Foreseeing from small pieces where a 2-RDM bound needs help: 8 electrons in 7 orbitals of maleimide with its N–H10 bond stretched to 2.15 Å

Maleimide (C₄H₃NO₂, SMILES O=C1C=CC(=O)N1, with its heavy atoms numbered from the left), with its N–H10 bond stretched from 1.01 to 2.15 Å. Bond lengths in Å: O1–C2, C5–O6 1.20. We keep 8 electrons in 7 localized RHF/6-31G orbitals, and freeze the other 42. Filled in the mean field: 1 = σ(N–H10), 2 = π(O1–C2), 3 = π(C5–O6), 4 = p(N). Empty: 5 = π*(O1–C2), 6 = π*(C5–O6), 7 = σ*(N–H10).

H = Σ h_pq E_pq + ½ Σ (pq|rs)(E_pq E_rs − δ_qr E_ps), where E_pq = a_p†a_q + b_p†b_q, and a and b annihilate up and down electrons. Our bounds are for this finite model, defined by these rounded integrals, with h_pq = h_qp, (pq|rs) = (qp|rs) = (rs|pq) and all others zero. Repulsion integrals under 8 were replaced by their mean field. All energies are in millihartree.
h11 = −3035, h22 = −2341, h33 = −2341, h44 = −2993, h55 = −2125, h66 = −2125, h77 = −2242, h17 = −515, h23 = 34, h24 = −68, h25 = 95, h26 = 10, h34 = −68, h35 = −10, h36 = −95, h45 = −190, h46 = 190, h56 = 26
(11|11) = 577, (11|22) = 219, (11|33) = 219, (11|44) = 484, (11|55) = 274, (11|66) = 274, (11|77) = 461, (22|22) = 587, (22|33) = 141, (22|44) = 255, (22|55) = 499, (22|66) = 169, (22|77) = 187, (33|33) = 587, (33|44) = 255, (33|55) = 169, (33|66) = 499, (33|77) = 187, (44|44) = 582, (44|55) = 338, (44|66) = 338, (44|77) = 351, (55|55) = 533, (55|66) = 210, (55|77) = 222, (66|66) = 533, (66|77) = 222, (77|77) = 524
(14|14) = 59, (17|17) = 150, (24|24) = 8, (25|25) = 144, (34|34) = 8, (36|36) = 144, (45|45) = 48, (46|46) = 48, (47|47) = 13
(11|17) = 127, (11|25) = −30, (11|36) = 30, (11|45) = 79, (11|46) = −79, (11|56) = −30, (22|17) = 30, (22|25) = 103, (22|26) = 29, (22|35) = 25, (22|36) = 22, (22|45) = −58, (22|46) = −26, (22|56) = 14, (33|17) = 30, (33|25) = −22, (33|26) = −25, (33|35) = −29, (33|36) = −103, (33|45) = 26, (33|46) = 58, (33|56) = 14, (44|17) = 145, (44|23) = −8, (44|25) = −51, (44|36) = 51, (44|45) = 87, (44|46) = −87, (44|56) = −34, (55|17) = 56, (55|24) = 16, (55|25) = −15, (55|26) = 17, (55|35) = 25, (55|36) = 29, (55|45) = −49, (55|46) = −39, (66|17) = 56, (66|25) = −29, (66|26) = −25, (66|34) = 16, (66|35) = −17, (66|36) = 15, (66|45) = 39, (66|46) = 49, (77|17) = −22, (77|25) = −19, (77|36) = 19, (77|45) = 48, (77|46) = −48, (77|56) = −18
(14|15) = 20, (14|16) = −20, (14|47) = 23, (14|57) = 10, (14|67) = −10, (15|47) = 8, (16|47) = −8, (17|25) = −13, (17|36) = 13, (17|45) = 36, (17|46) = −36, (17|56) = −14, (23|25) = 11, (23|36) = −11, (24|25) = −29, (24|45) = −9, (25|26) = 14, (25|56) = 11, (34|36) = 29, (34|46) = 9, (35|36) = 14, (36|56) = −11, (45|46) = −21, (45|56) = −12, (46|56) = 12

We want to raise a lower bound on the energy E of the lowest singlet. In a large molecule, trying every condition would be too slow. Can small pieces of it, as in the method of increments, tell us which to add? The variational 2-RDM (two-electron reduced density matrix) lower bound, or bootstrap, is a semidefinite program. Its unknowns are the one- and two-body moments (expectation values), and it minimizes ⟨H⟩ under conditions that the true state meets. The moments that it finds, the minimizer, need not be those of any state. They can be taken real, and averaged over spin rotations and the changes of orbitals' signs that leave H unchanged. We start with the sum rules ⟨N⟩ = 8, ⟨E_pq N⟩ = 8⟨E_pq⟩ and ⟨S²⟩ = 0, and with ⟨O†O⟩ ≥ 0 for every O that removes two electrons (the P condition), adds two (Q) or moves one (G). At each step we try several further conditions, and keep the cheapest that gains at least two thirds as much as the best.

For orbital 1, say, α1 = a1†a1, β1 = b1†b1, α1′ = 1 − α1, n1 = E11, m1 = 2 − n1, S1 is its spin, and z1, s1 and d1 project on zero, single and double occupation. A configuration lists the number of electrons in each orbital. The upper bound comes from a trial state, here the lowest singlet eigenvector, at −13032.764. Its main configurations, with their weights rounded down, are 2222000 89.4%, 0222002 3.1%, 2022200 2.2%, 2202020 2.2%, 1222001 0.72%, 1221101 0.28%. Numbers are computed in floating point unless they are called proved. Proved bounds are rounded outwards. Unproved energies and gains can be off by 1 in their last digit, as we round them so that they add up. Working uses the printed numbers, an expectation value given without working uses the unrounded moments, and a 0 may be a small number rounded.

We group each empty orbital with the filled one with which it has the largest exchange integral (pq|pq), which gives {1,7}, {2,5}, {3,6} and {4}. A piece is a few of these groups, with the other orbitals frozen at their mean-field occupations. P, Q and G are exact for two electrons or two holes, so the error starts with pairs of groups. We compare them with the lowest singlet of each such piece that has two to four empty orbitals.
piece | filled orbitals | largest integral that excites both | gap
{1,2,5,7} | σ(N–H10) and π(O1–C2) | (17|25) = −13 | 1.333
{1,3,6,7} | σ(N–H10) and π(C5–O6) | (17|36) = 13 | 1.333
{2,3,5,6} | π(O1–C2) and π(C5–O6) | none | 0.088
If these errors simply added, the whole bound's would be 2.754.

Step 1. P, Q and G give −13044.079, which leaves a gap of 11.315. We show a few of the moments, rounded, in units of 10⁻⁴. We mostly pick ones that differ a lot from the trial state's, or that a test below depends on.
moment | meaning | trial state | minimizer
d5 | π*(O1–C2) doubly occupied | 260 | 318
d7 | σ*(N–H10) doubly occupied | 346 | 343
m4 | holes in p(N) | 121 | 611
n7 | electrons in σ*(N–H10) | 850 | 1608
m1n7 | holes in σ(N–H10) times electrons in σ*(N–H10) | 1538 | 1648
S2·S7 | spin correlation of π(O1–C2) and σ*(N–H10) | 1 | −189
E54 | an electron from p(N) to π*(O1–C2) | 168 | −123
Against the trial state, the minimizer changes the terms of H that move no electrons by +19.19. Among the others, it saves most on moving an electron from p(N) to π*(O1–C2) (−3.95), then an electron from p(N) to π*(C5–O6) (−3.95), then a pair from p(N) to π*(O1–C2) (−3.40).
With K = n5 + n6 + n7 electrons excited, ⟨K(K − 1)⟩/⟨K⟩ would be 1 for double excitations alone. It is 1.08 in the trial state and 2.53 in the minimizer, whose excitations come in larger bunches.

To find the numbered tests, we scan thousands of simple inequalities at the minimizer, and pick a few that it breaks, favouring short ones with a large estimated gain.

(1) An odd number of electrons in σ*(N–H10) leaves a net spin. With Y = n7 − 1 and T = 2 S2 + 2 S5 + S7, Y + 2Tz is odd, so its square is at least 1, and averaging over rotations gives 3Y² + 4T² ≥ 3.
⟨Y²⟩ = ⟨1 − n7 + 2 d7⟩ = 10000 − 1608 + 2(343) = 9078
⟨T²⟩ = ⟨3 s2 + 3 s5 + ¾ s7 + 8 S2·S5 + 4 S2·S7 + 4 S5·S7⟩ = 3(156) + 3(68) + ¾(923) + 8(−11) + 4(−189) + 4(−63) ≈ 268
⟨3Y² + 4T² − 3⟩ = 3(9078) + 4(268) − 30000 = −1694, which is impossible. The trial state gives 481.

(2) X = n7 − m1, the electrons in σ(N–H10) and σ*(N–H10) less 2, takes integer values, so X² ≥ X.
⟨X⟩ = ⟨n7 − m1⟩ = 1608 − 877 = 731
⟨X²⟩ = ⟨m1 + n7 + 2 z1 + 2 d7 − 2 m1n7⟩ = 877 + 1608 + 2(348) + 2(343) − 2(1648) = 571
⟨½X(X − 1)⟩ = ½(571) − ½(731) = −80, which is impossible. The trial state gives 1.

Erdahl's T1 condition is ⟨O†O + OO†⟩ ≥ 0 for any sum O of products of three annihilators. The three-body terms cancel. T2 is like T1, but for products of a creator followed by two annihilators. Braces limit O to some orbitals. Doublet or quartet limits O to that spin.
A condition's cost is its number of Lagrange multipliers: one for an equation or inequality, and r(r + 1)/2 for each spin block with r rows, which makes 3724 for P, Q and G. Its gain is the rise in the bound when we add it and solve again. Its gain in its piece is defined in the same way, for the piece made of its own orbitals, with the conditions kept so far that lie there.
condition | cost | gain in its piece | gain
T1 on {1,2,5,7} | 220 | 1.069 | 0.678
T1 on {1,3,6,7} | 220 | 1.069 | 0.678
T1 on {2,3,5,6} | 220 | 0.066 | 1.278
quartet T2 on {1,2,5,7} | 300 | 1.069 | 1.195
quartet T2 on {1,3,6,7} | 300 | 1.069 | 1.195
quartet T2 on {2,3,5,6} | 300 | 0.066 | 0.712
We keep T1 on {2,3,5,6}, and the gap falls to 10.037.

Step 2.
moment | meaning | trial state | minimizer
m4 | holes in p(N) | 121 | 556
m2n7 | holes in π(O1–C2) times electrons in σ*(N–H10) | 64 | 955
n5n7 | electrons in π*(O1–C2) times electrons in σ*(N–H10) | 99 | 994
S3·S7 | spin correlation of π(C5–O6) and σ*(N–H10) | 1 | −91
E54² | a pair from p(N) to π*(O1–C2) | −601 | −1246
⟨K(K − 1)⟩/⟨K⟩ is 2.33, against 1.08 in the trial state.

The negative eigenvalues of the whole T1 matrix, over spin orbitals, add up to −3362 in those units, with most weight on products of the orbitals 245 (7%), 346 (7%), 125 (7%) and 136 (7%). Those of T2 add up to −17961, led by 5†25 (2%), 6†36 (2%), 2†45 (2%) and 3†46 (2%).

(3) An odd number of electrons in σ*(N–H10) leaves a net spin. With Y = n7 − 1 and T = 2 S3 + 2 S6 + S7, Y + 2Tz is odd, so 3Y² + 4T² ≥ 3.
⟨Y²⟩ = ⟨1 − n7 + 2 d7⟩ = 10000 − 1449 + 2(348) = 9247
⟨T²⟩ = ⟨3 s3 + 3 s6 + ¾ s7 + 8 S3·S6 + 4 S3·S7 + 4 S6·S7⟩ = 3(113) + 3(63) + ¾(753) + 8(−17) + 4(−91) + 4(−67) ≈ 325
⟨3Y² + 4T² − 3⟩ = 3(9247) + 4(325) − 30000 = −959, which is impossible. The trial state gives 481.

(4) This tests the amplitude for moving two electrons from π(O1–C2) and π*(O1–C2) to π(C5–O6) and π*(C5–O6) with the T2 operators u = b7†a2a5 and v = b7†a3a6, writing (u,v) for ⟨u†v + vu†⟩.
(u,u) = ⟨α2α5β7′ + α2′α5′β7⟩ = ⟨½ n5 − ¼ m2n5 + ¼ m2n7 − ¼ n5n7 + ⅓ S2·S5 + ⅓ S2·S7 + ⅓ S5·S7⟩ = ½(697) − ¼(1252) + ¼(955) − ¼(994) + ⅓(−17) + ⅓(−91) + ⅓(−67) ≈ −33, which is already impossible
(v,v) = ⟨α3α6β7′ + α3′α6′β7⟩ = ⟨½ n6 − ¼ m3n6 + ¼ m3n7 − ¼ n6n7 + ⅓ S3·S6 + ⅓ S3·S7 + ⅓ S6·S7⟩ = ½(697) − ¼(1252) + ¼(955) − ¼(994) + ⅓(−17) + ⅓(−91) + ⅓(−67) ≈ −33, which is already impossible
(u,v) = ⟨a3†a6†a5a2⟩ = ⟨⅙ E32E65 − ⅙ E62E35⟩ = ⅙(−3) − ⅙(8) ≈ −1.8
For O = u + v, (O,O) = −33 + (−33) + 2(−1.8) ≈ −70, which is impossible. The trial state gives 39.

T2′ extends T2 by letting each of its two squares add its own single annihilators, on any of the same orbitals, to O. We can ask that a few orbitals have a positive reduced density matrix, with only the electron numbers and spins that the other orbitals can complete. Its higher moments are new unknowns, shared with any other condition on those orbitals.
condition | cost | gain in its piece | gain
quartet T2 on {1,3,6,7} | 300 | 1.069 | 0.448
quartet T2 on {2,3,5,6} | 300 | 0.000 | 0.162
T1 on {1,2,4,5,7} | 875 | 1.336 | 2.235
density matrix of {1,2,5,7} | 902 | 1.333 | 1.646
density matrix of {1,3,6,7} | 902 | 1.333 | 1.646
quartet T2 on {1,2,4,5,7} | 1275 | 1.549 | 1.910
T2′ on {1,2,5,7} | 2928 | 1.330 | 0.973
T2′ on {1,3,6,7} | 2928 | 1.330 | 0.973
T2′ on {2,3,5,6} | 2928 | 0.022 | 0.900
We keep T1 on {1,2,4,5,7}, and the gap falls to 7.802.

Step 3.
moment | meaning | trial state | minimizer
z4 | p(N) empty | 27 | 88
m3n7 | holes in π(C5–O6) times electrons in σ*(N–H10) | 64 | 794
n6n7 | electrons in π*(C5–O6) times electrons in σ*(N–H10) | 99 | 828
S1·S4 | spin correlation of σ(N–H10) and p(N) | −24 | −68
E64² | a pair from p(N) to π*(C5–O6) | −601 | −1195
⟨K(K − 1)⟩/⟨K⟩ is 2.10, against 1.08 in the trial state.

(5) This tests the spins and occupations of σ(N–H10), p(N) and σ*(N–H10) with the T2 operators u = b1†a1a7 and v = b4†a4a7.
(u,u) = ⟨α1β1′α7 + α1′β1α7′⟩ = ⟨½ m1 − z1 + ⅔ S1·S7⟩ = ½(875) − 348 + ⅔(−100) ≈ 22.8
(v,v) = ⟨α4β4′α7 + α4′β4α7′⟩ = ⟨½ m4 − z4 + ⅔ S4·S7⟩ = ½(389) − 88 + ⅔(−75) = 56.5
(u,v) = ⟨−a1†b4†b1a4⟩ = ⟨⅔ S1·S4⟩ = ⅔(−68) ≈ −45
For O = 3u + 2v, (O,O) = 9(22.8) + 4(56.5) + 12(−45) ≈ −109, which is impossible. The trial state gives 39.

From here on, if no candidate gains much, we also try T2′ on one or two pieces of three groups, which we pick by an estimate on the whole molecule.
condition | cost | gain in its piece | gain
T1 on {1,2,5,7} | 220 | 1.069 | 0.000
quartet T2 on {1,3,6,7} | 300 | 1.069 | 0.350
density matrix of {2,3,5,6} | 902 | 0.022 | 0.942
quartet T2 on {1,2,4,5,7} | 1275 | 0.530 | 0.750
quartet T2 on {2,3,4,5,6} | 1275 | 1.273 | 1.978
T1 on {1,2,3,5,6,7} | 2695 | 1.275 | 0.182
We keep quartet T2 on {2,3,4,5,6}, and the gap falls to 5.824.

Step 4.
moment | meaning | trial state | minimizer
m3n6 | holes in π(C5–O6) times electrons in π*(C5–O6) | 1044 | 1155
m3n7 | holes in π(C5–O6) times electrons in σ*(N–H10) | 64 | 794
n6n7 | electrons in π*(C5–O6) times electrons in σ*(N–H10) | 99 | 846
E64² | a pair from p(N) to π*(C5–O6) | −601 | −967
E61E74 | electrons from σ(N–H10) to π*(C5–O6) and from p(N) to σ*(N–H10) | −97 | 343
Against the trial state, the minimizer changes the terms of H that move no electrons by +10.11. Among the others, it saves most on moving two electrons from σ(N–H10) and p(N) to π*(C5–O6) and σ*(N–H10) (−1.89), then a pair from p(N) to π*(C5–O6) (−1.76), then an electron from p(N) to π*(C5–O6) (−1.62).
⟨K(K − 1)⟩/⟨K⟩ is 2.00, against 1.08 in the trial state.

The negative eigenvalues of T1 add up to −1537, led by 136 (15%), 346 (11%), 377 (9%) and 125 (7%). Those of T2 add up to −8429, led by 1†37 (4%), 7†16 (4%), 7†36 (4%) and 1†17 (3%).

(6) An odd number of electrons in π(C5–O6), π*(C5–O6) and σ*(N–H10) leaves a net spin. With Y = m3 − n6 + n7 − 1 and T = S3 + S6 + S7, Y + 2Tz is odd, so 3Y² + 4T² ≥ 3.
⟨Y²⟩ = ⟨1 − m3 + 3 n6 − n7 + 2 z3 + 2 d6 + 2 d7 − 2 m3n6 + 2 m3n7 − 2 n6n7⟩ = 10000 − 643 + 3(651) − 1245 + 2(277) + 2(280) + 2(393) − 2(1155) + 2(794) − 2(846) = 9551
⟨T²⟩ = ⟨¾ s3 + ¾ s6 + ¾ s7 + 2 S3·S6 + 2 S3·S7 + 2 S6·S7⟩ = ¾(88) + ¾(92) + ¾(458) + 2(−18) + 2(−59) + 2(−53) = 218.5
⟨3Y² + 4T² − 3⟩ = 3(9551) + 4(218.5) − 30000 = −473, which is impossible. The trial state gives 506.

condition | cost | gain in its piece | gain
quartet T2 on {1,2,5,7} | 300 | 1.069 | 0.023
quartet T2 on {1,3,6,7} | 300 | 1.069 | 0.310
T1 on {2,3,4,5,6} | 875 | 0.174 | 1.493
density matrix of {2,3,5,6} | 902 | 0.022 | 0.763
quartet T2 on {1,3,4,6,7} | 1275 | 1.549 | 0.608
T2′ on {1,2,3,5,6,7} | 30201 | 2.065 | 2.304
We keep T2′ on {1,2,3,5,6,7}, and the gap falls to 3.520.

Step 5.
moment | meaning | trial state | minimizer
m4 | holes in p(N) | 121 | 321
n7 | electrons in σ*(N–H10) | 850 | 1148
S4·S7 | spin correlation of p(N) and σ*(N–H10) | 14 | −55
E71 | an electron from σ(N–H10) to σ*(N–H10) | −1016 | −958
E61E74 | electrons from σ(N–H10) to π*(C5–O6) and from p(N) to σ*(N–H10) | −97 | 238
⟨K(K − 1)⟩/⟨K⟩ is 1.29, against 1.08 in the trial state.

condition | cost | gain in its piece | gain
T1 on {1,2,5,7} | 220 | 1.069 | 0.000
quartet T2 on {1,3,6,7} | 300 | 1.069 | 0.000
T1 on {2,3,4,5,6} | 875 | 0.174 | 0.824
density matrix of {2,3,5,6} | 902 | 0.022 | 0.156
quartet T2 on {1,2,4,5,7} | 1275 | 0.530 | 0.030
quartet T2 on {1,3,4,6,7} | 1275 | 1.549 | 0.112
quartet T2 on {1,2,3,5,6,7} | 4095 | 0.000 | 0.000
T2′ on {2,3,4,5,6} | 10455 | 0.245 | 0.921
The last addition has cut the gain of quartet T2 on {1,3,6,7} from 0.310 to 0.000. We keep T1 on {2,3,4,5,6}, and the gap falls to 2.696.

Step 6.
moment | meaning | trial state | minimizer
m4 | holes in p(N) | 121 | 240
n7 | electrons in σ*(N–H10) | 850 | 1044
m4n7 | holes in p(N) times electrons in σ*(N–H10) | 75 | 252
E71 | an electron from σ(N–H10) to σ*(N–H10) | −1016 | −995
E61E74 | electrons from σ(N–H10) to π*(C5–O6) and from p(N) to σ*(N–H10) | −97 | 153
⟨K(K − 1)⟩/⟨K⟩ is 1.28, against 1.08 in the trial state.

The negative eigenvalues of T1 add up to −330, led by 367 (12%), 177 (11%), 467 (10%) and 477 (8%). Those of T2 add up to −1786, led by 1†17 (6%), 7†36 (6%), 6†67 (6%) and 4†17 (4%).

condition | cost | gain in its piece | gain
quartet T2 on {1,2,5,7} | 300 | 1.069 | 0.000
T1 on {1,2,3,5,6,7} | 2695 | 0.000 | 0.000
T2′ on {1,3,6,7} | 2928 | 1.330 | 0.000
T2′ on {1,2,4,5,7} | 10455 | 1.010 | 0.210
T2′ on {1,3,4,6,7} | 10455 | 2.344 | 0.322
T2′ on {2,3,4,5,6} | 10455 | 0.077 | 0.410
We keep T2′ on {2,3,4,5,6}, and the gap falls to 2.286.

At one of the six steps, a condition with the largest gain in its piece also gained most in the whole. These six additions cost 43901. Leaving out each addition in turn would lose 0.000, 0.140, 0.000, 0.872, 0.313 and 0.410. So quartet T2 on {2,3,4,5,6}, for one, could now be dropped. For comparison, P, Q and G would leave 3.720 with all of T1 at a cost of 6958, or 0.264 with all of T2′ at a cost of 74781.

For the conditions that we kept, the Lagrange multipliers write H as a constant plus terms with nonnegative expectation values (a sum-of-squares certificate, too long to print). Rounding them and the trial state, checking in exact arithmetic and rounding the result outwards proves −13035.050 ≤ E ≤ −13032.763.
Evaluating the certificate in the trial state shows where the remaining gap is, rounded so as to add up: 0.031 in P, 0.609 in Q, 0.835 in G, 0.033 in T1 on {1,2,4,5,7}, 0.353 in T2′ on {1,2,3,5,6,7}, 0.156 in T1 on {2,3,4,5,6} and 0.269 in T2′ on {2,3,4,5,6}. The other conditions have under 0.001 each.